Is there a gap in a qutrit chain with the moves 10 ↔ 12 ↔ 20 and 21 ↔ 22?

Each site of an infinite chain has the states |0⟩, |1⟩, |2⟩, and H = Σhᵢ, where hᵢ acts on 2 consecutive sites as P₁ + P₂ + 2P₃, with orthogonal projectors on
P₁: 3|10⟩ − 2|12⟩ + |20⟩
P₂: |21⟩ − 3|22⟩
P₃: |02⟩
Bound Δ, the infimum of the positive spectrum over all finite defects and domain walls between zero-energy states.

All bounds are rounded outwards (lower ones down, upper ones up). The percentage width comes from the printed bounds, as does the percentage after “at least”, which is rounded down.

Up to period 3, the repeating patterns on which no term acts are 0 and 1.

Upper bounds. H maps a finite defect in such patterns only to other shapes and positions of it, and any positive level among these is at least Δ (z is the Bloch phase per step, tried at ±1). A search of hundreds of defects for low levels gave these examples:
- …111 000… and …111 2 000… form a closed class, which travels in steps of 1. On it 14H = [[9,−6+3z], [−6+3z⁻¹,5−2z−2z⁻¹]]. At z = 1 there is 1 zero mode, and the next level is 5/7.
- …000 101 000… reaches more than 1000 shapes. Keeping 3, 10, 40, 200, 1000 of them, always adding the narrowest neighbour (widths up to 3, 4, 5, 7, 8), and minimizing ⟨H²⟩/⟨H⟩, which ignores zero modes, gives Δ ≤ 0.998, 0.756, 0.0151, 0.01426, 0.013822.

On 3 sites, h₁+h₂ splits the strings on which it acts into connected classes:
002: 2
010 012 020: [[9,−6,3], [−6,4,−2], [3,−2,29]]/14, characteristic polynomial x(7x² − 21x + 13), eigenvalues 0, (21 − √77)/14, (21 + √77)/14
021 022: [[21,−3], [−3,29]]/10, eigenvalues 2, 3
100 110 112 120 200: [[9,0,0,−6,3], [0,9,−6,3,0], [0,−6,4,−2,0], [−6,3,−2,5,−2], [3,0,0,−2,1]]/14, eigenvalues 0 (×3), 6/7, 8/7
101 102 121 122 201 202: [[45,0,−30,0,15,0], [0,185,0,−30,0,15], [−30,0,27,−21,−10,0], [0,−30,−21,83,0,−10], [15,0,−10,0,5,0], [0,15,0,−10,0,145]]/70, characteristic polynomial x(x − 2)(49x⁴ − 245x³ + 357x² − 161x + 2), eigenvalues 0, 0.0128, 0.906, 1.24, 2, …
210 211 212 220 221 222: [[52,0,−30,−6,0,0], [0,7,0,0,−21,0], [−30,0,27,−10,0,−21], [−6,0,−10,68,0,0], [0,−21,0,0,70,−21], [0,0,−21,0,−21,126]]/70, characteristic polynomial x(x − 1)(3500x⁴ − 14000x³ + 17750x² − 7500x + 259), eigenvalues 0, 0.0378, 0.947, 1, 1.05, …

Lower bounds. Let εₘ be the least nonzero level of m consecutive terms with open ends. Terms more than 1 apart commute, so their products are ≥ 0, and ‖h‖ ≤ 2. Squaring the block and adding its translates, as Knabe did, then gives Δ ≥ (mεₘ − 2)/(m − 1), which no length below makes positive. More flexibly, a semidefinite program makes Σᵢⱼhᵢhⱼ/(m − |i − j|) − γΣhᵢ/m + Y⊗1 − 1⊗Y ≥ 0 on the block, where Y acts on the excited states of m − 1 terms, within each class of strings that they connect. Over all translates Y cancels and only distant products are missing, so H² ≥ γH and Δ ≥ γ.
m | largest matrix | εₘ ≥ | in the class of | unknowns in Y | γ | seconds
2 | 6 | 0.0127 | 101 | 3 | fails (≈ −0.92) | 0.03
3 | 18 | 0.00115 | 2100 | 40 | fails (≈ −0.050) | 0.05
4 | 54 | 0.00150 | 21000 | 404 | 0.01289 | 0.3
5 | 162 | 0.00165 | 210000 | 3690 | 0.013752 | 14

What mattered at m = 4. Each version of that inequality is limited by a worst block state (uncertified), whose products at distance 0, 1, … add up to about the best γ, in units of its energy. With Y = 0 it has 1, 37, 47, 15% of its energy on successive terms, whereas Y forces equal shares.
version | % of its energy in the leading parts of h | products by distance | γ
Y = 0 | P₁: 57, P₃: 25, P₂: 18 | 1.249, −1.651, 0.004, 0.0002 | none
no products beyond distance 1 | P₂: 76, P₁: 20, P₃: 4 | 1.045, −1.169 | none
full | P₁: 55, P₂: 26, P₃: 19 | 1.1883, −1.2164, 0.0391, 0.0019 | 0.01289

So 0.013752 ≤ Δ ≤ 0.013822, a width of 0.51% of the upper bound. The level ε₅ ≤ 0.00166, with 12, 50, 32, 5, 1% of its energy on successive terms, lies at least 87% below Δ: the ends put it inside the bulk gap.